Moment hierarchy for a compass-type model on the fluorite net, K = −1

Spins 1/2 with Pauli matrices σ = (X, Y, Z) sit on the infinite fluorite net (eight- and four-coordinated sites). Its 3D cell has three sites (A, B1, B2), and B1(0,1,0) is B1 shifted by (0,1,0) cells. Each cell's eight bonds are equivalent, with K = −1: x-bonds A–B1, A–B1(0,1,0), A–B2, A–B2(0,−1,0); y-bonds A–B1(1,0,0), A–B1(0,0,−1), A–B2(−1,0,0), A–B2(0,0,1).
H = Σ K σᵞᵢσᵞⱼ counts each bond once. Here γ is the bond's own axis. Bound the ground-state energy per site, e.

Bounds are rounded outwards (lower ones down, upper ones up). Gaps and percentages come from the printed numbers.

Let k be the mean of ⟨σᵞσᵞ⟩ over the bonds. Then e = −(8/3)k. A symmetry that permutes the bonds' axes permutes X, Y and Z with them, by a rotation that includes time reversal if the permutation is odd. Squares give a first bound. Products are symmetrized, so that anticommuting strings cancel, and a string outside H is bounded by ±1.
Call A site 0 and B1, B2, B1(0,1,0), B2(0,−1,0), B1(1,0,0), B1(0,0,−1), B2(−1,0,0), B2(0,0,1) sites 1 to 8, with T₁ = X₀X₁+X₀X₂+X₀X₃+X₀X₄+Y₀Y₅+Y₀Y₆+Y₀Y₇+Y₀Y₈. For V = −5.7 + T₁,
  0 ≤ V² = 32.49 − 11.4 T₁ + T₁².
On average T₁ = 8k and T₁² ≤ 32, so −91.2 k ≥ −64.49.
Multiplying by 0.02924 gives e ≥ −1.88569 + R, with the remainder R = 0.00003 k (rounded away from zero). Since k ≥ −1, R ≥ −0.00003. So e ≥ −1.8858.

Any state bounds e from above. These repeat a unit along the given cell vectors, perhaps with commuting or disjoint gates on top, so that interval arithmetic can evaluate them on the infinite lattice.
optimized unit | repeated by | e ≤
three unentangled spins | (1,0,0) (0,1,0) (0,0,1) | −1.3333
three spins with 8 commuting gates exp(−iθSᶻSᶻ), one a bond, in local axes | (1,0,0) (0,1,0) (0,0,1) | −1.4444
one 16-site and two 1-site clusters | (2,−1,0) (1,0,2) (1,−2,0) | −1.3965
one 15-site cluster joined by three 4-site and one 3-site gate | (2,−1,0) (1,1,1) (1,0,2) | −1.4333

The matrix ⟨P†Q⟩ over any list of operators is positive semidefinite in every state. A ground state averaged over symmetries keeps its energy, so entries can be equated under translations and 16 point operations, and many vanish or coincide by spin symmetries and time reversal. Optimizing over the remaining entries, or moments, is a semidefinite program, whose dual certificate is verified in interval arithmetic. Lists are centred on A and B1, with 1 included, and reach is the sum of an operator's sites' distances from the centre, in bonds. For example, with A, B1, B1(1,0,0), B2 as sites 0 to 3, the matrix's real part includes
P \ Q | X₀ | X₁ | X₃ | iZ₀Y₂
X₀ | 1 | k | k | k
X₁ | k | 1 | ⟨X₁X₃⟩ | 0
X₃ | k | ⟨X₁X₃⟩ | 1 | 0
iZ₀Y₂ | k | 0 | 0 | 1

rung | operators added (how many at each centre) | moments | e ≥ | relative gap to −1.4444 | seconds
1 | X, Y, Z to reach 1 (27+15); H's own bond strings to reach 1 (8+4) | 5 | −1.8857 | 31% | <0.1
2 | X, Y, Z to reach 5 (717+591); H's own bond strings to reach 7 (224+224) | 474 | −1.8857 | 31% | 2
3 | other Pauli strings on bonds to reach 9 (3520+3360) | 546 | −1.5552 | 7.7% | 2
4 | products of spins two steps apart to reach 2 (360+252) | 955 | −1.5138 | 4.8% | 4
5 | three-spin products to reach 3 (1404+918) | 1085 | −1.5065 | 4.3% | 6
6 | products of spins two steps apart to reach 6 (4356+4356); three-spin products to reach 5 (2376+3348) | 3549 | −1.4955 | 3.5% | 53
Three-spin products live on connected triples.

Starting from rung 5's −1.5065, each group of operators is either dropped or extended by one shell, and the extensions' gains were used to choose rung 6:
operators | e ≥ if dropped | next reach (how many) | moments | e ≥ if extended
X, Y, Z | −1.5299 | not run | – | –
H's own bond strings | −1.5078 | not run | – | –
other Pauli strings on bonds | −1.5231 | not run | – | –
products of spins two steps apart | −1.5240 | 4 (1656+1440) | 1593 | −1.5008
three-spin products | −1.5138 | 4 (1728+1080) | 1362 | −1.5057
Dropping X, Y, Z costs most, 0.0234 or 38% of that rung's gap. Of the extensions that were run, that of products of spins two steps apart gains most, 0.0057 or 9.2% of that rung's gap.

Rung 6 raises the −1.8858 worked out above to −1.4955, with a separate certificate that isn't printed. So −1.4955 ≤ e ≤ −1.4444, which is 0.1111 to 0.1622 below the unentangled state's −1.3333. Diagonalizing 12 sites with periods (1,1,1) (1,−1,1) (1,−1,−1) gives an uncertified −1.5206, which the lower bound rules out for the infinite lattice.